Klein–Gordon levels of a spinless particle in the soft-core Coulomb potential, from both sides

In the continuum in three dimensions (ħ = c = 1, unit mass), (E − V)²ψ = (1 − ∇²)ψ with V = −0.8/√(r² + 4). Bound the lowest positive E for ℓ = 0, ℓ = 1 and ℓ = 2. Errors are relative to the binding energy 1 − E.

Bounds are rounded outwards (lower ones down, upper ones up). Errors come from the printed numbers.

In each sector, and for any φ(r), completing a square gives 1 − ∇² ≥ M = 1 + φ′ + (2ℓ + 2)φ/r − φ². A solution needs (E − V)² ≥ M somewhere, and V ≤ 0, so E ≥ inf L with L = V + √M. From above, a trial energy E < 1 is at or above the level once ⟨(E − V)²⟩ ≥ 1 + ⟨p²⟩ in some state, so any reduced radial function u gives E ≤ ⟨V⟩ + √(1 + ⟨p²⟩ − ⟨V²⟩ + ⟨V⟩²). From a simple start, and with coefficients from convex optimization, each step adds the term that does best and can be rounded and proved in interval arithmetic, with near ties going to the shorter formula. A few of the others, picked by rank, are compared with it, using unrounded and uncertified optima. The tables give L at a few radii, the lower bound's error, and the time to round and prove it. Errors are measured from the middle of a validated node count's interval.

Take ℓ = 0.
1. With φ = 0.4, M = 0.8/r + 0.84 and L ≥ 0.827, tightest at r ≈ 2.4.
2. Adding e^(−0.5r) removes 95% of the error. That gain would be 91% as large with r e^(−0.2r) and 42% with 1/(0.5 + r). With φ = 0.468 − 0.466e^(−0.5r), M = 0.936/r + 0.780976 − 0.932e^(−0.5r)/r + 0.669176e^(−0.5r) − 0.217156e^(−r) and L ≥ 0.8543, tightest at r ≈ 1.6 and 5.8.
3. Adding r e^(−2r) removes 67% of the error. That gain would be 67% as large with r/(0.25 + r²) and 15% with r/√(1 + r²). With φ = 0.46 − 0.436e^(−0.5r) − 0.13r e^(−2r), M = 0.92/r + 0.7884 − 0.872e^(−0.5r)/r + 0.61912e^(−0.5r) − 0.190096e^(−r) − 0.39e^(−2r) + 0.3796r e^(−2r) − 0.11336r e^(−2.5r) − 0.0169r²e^(−4r) and L ≥ 0.85524, tightest at r ≈ 2.1 and 4.6.
4. Adding r e^(−0.2r) removes 41% of the error. That gain would be 55% as large with e^(−0.1r) and 8.1% with e^(−5r). With φ = 0.507 − 0.482e^(−0.5r) − 0.138r e^(−2r) − 0.02165r e^(−0.2r), φ′ + 2φ/r = 1.014/r + 0.241(r − 4)e^(−0.5r)/r + 0.138(2r − 3)e^(−2r) + 0.00433(r − 15)e^(−0.2r) and L ≥ 0.85543, tightest at r ≈ 2.2 and 5.4.
A node count gives 0.85570063 < E < 0.85570064.
step | L(0.7) | L(1.8) | L(3.3) | L(5.5) | L(9) | error | time
1 | 1.031 | 0.836 | 0.833 | 0.856 | 0.877 | 20% | 20 ms
2 | 0.8649 | 0.8545 | 0.8561 | 0.8544 | 0.8573 | 0.97% | 70 ms
3 | 0.85607 | 0.85531 | 0.85541 | 0.85546 | 0.86001 | 0.32% | 0.1 s
4 | 0.85642 | 0.85559 | 0.85565 | 0.85543 | 0.85635 | 0.19% | 0.2 s
u = r e^(−0.37r) has ⟨p²⟩ = 0.1369, ⟨V⟩ ≈ −0.20414 and ⟨V²⟩ ≈ 0.04793, so the root is about 1.06332 and E ≤ 0.8592 (2.4%). u = r e^(−0.477√(r² + 6.25)) has ⟨p²⟩ ≈ 0.13946184, ⟨V⟩ ≈ −0.20930305 and ⟨V²⟩ ≈ 0.04901971, so the root is about 1.06501169 and E ≤ 0.8557087 (0.0056%). The Schrödinger level, near 0.86024 with its rest mass, is too high by about 3.1%.

Take ℓ = 1. As V ≥ −0.8/r, N = ½ + √(2.25 − 0.64) ≈ 1.76886 gives E ≥ N/√(N² + 0.64) ≥ 0.9111 (30%).
1. With φ = 0.36, M = 1.44/r + 0.8704 and L ≥ 0.9272, tightest at r ≈ 6.0.
2. Adding e^(−0.5r) removes 88% of the error. That gain would be 82% as large with r/√(4 + r²). With φ = 0.347 − 0.289e^(−0.5r), M = 1.388/r + 0.879591 − 1.156e^(−0.5r)/r + 0.345066e^(−0.5r) − 0.083521e^(−r) and L ≥ 0.93088, tightest at r ≈ 2.7 and 7.1.
3. Adding r e^(−0.2r) removes 48% of the error. That gain would be 91% as large with 1/(1 + r). With φ = 0.3626 − 0.29e^(−0.5r) − 0.0078r e^(−0.2r), M = 1.4504/r + 0.86852124 − 0.039e^(−0.2r) + 0.00721656r e^(−0.2r) − 0.00006084r²e^(−0.4r) − 1.16e^(−0.5r)/r + 0.355308e^(−0.5r) − 0.004524r e^(−0.7r) − 0.0841e^(−r) and L ≥ 0.93113, tightest at r ≈ 3.1, 7.6 and 28.
A node count gives 0.931405243 < E < 0.931405244.
step | L(2) | L(4.1) | L(6.8) | L(10) | L(20) | error | time
1 | 0.9783 | 0.9299 | 0.9274 | 0.9287 | 0.9310 | 6.1% | 0.2 s
2 | 0.93231 | 0.93137 | 0.93090 | 0.93147 | 0.93437 | 0.77% | 70 ms
3 | 0.93407 | 0.93134 | 0.93118 | 0.93126 | 0.93127 | 0.40% | 0.1 s
u = r² e^(−0.33r) has ⟨p²⟩ = 0.1089, ⟨V⟩ ≈ −0.120022 and ⟨V²⟩ ≈ 0.017097, so the root is about 1.051764 and E ≤ 0.93175 (0.50%). u = r² e^(−0.361√(r² + 6.25)) has ⟨p²⟩ ≈ 0.110537675, ⟨V⟩ ≈ −0.121263012 and ⟨V²⟩ ≈ 0.017130552, so the root is about 1.052668913 and E ≤ 0.93140591 (0.00097%).

Take ℓ = 2. As V ≥ −0.8/r, N = ½ + √(6.25 − 0.64) ≈ 2.86854 gives E ≥ N/√(N² + 0.64) ≥ 0.9632 (5.8%).
1. With φ = 0.2625, M = 1.575/r + 0.93109375 and L ≥ 0.96491, tightest at r ≈ 10 and ∞.
2. Adding r e^(−0.5r) removes 71% of the error. That gain would be 74% as large with e^(−0.5r). With φ = 0.2615 − 0.03r e^(−0.5r), M = 1.569/r + 0.93161775 − 0.21e^(−0.5r) + 0.03069r e^(−0.5r) − 0.0009r²e^(−r) and L ≥ 0.965137, tightest at r ≈ 13.
A node count gives 0.96522909 < E < 0.96522910.
step | L(4) | L(8.3) | L(13) | L(18) | L(30) | error | time
1 | 0.97213 | 0.96500 | 0.96497 | 0.96508 | 0.96516 | 0.92% | 40 ms
2 | 0.96645 | 0.965232 | 0.965137 | 0.965197 | 0.965319 | 0.26% | 0.1 s
u = r³ e^(−0.26r) has ⟨p²⟩ = 0.0676, ⟨V⟩ ≈ −0.0676299 and ⟨V²⟩ ≈ 0.0053520, so the root is about 1.0328707 and E ≤ 0.965241 (0.034%). u = r^3.12 e^(−0.269r) has ⟨p²⟩ ≈ 0.06692224, ⟨V⟩ ≈ −0.06733023 and ⟨V²⟩ ≈ 0.00527473, so the root is about 1.03256035 and E ≤ 0.9652302 (0.0032%).

Without the node counts, the best bounds above put the steps from one of these levels to the next between 0.07542 and 0.07598, and between 0.03373 and 0.03411.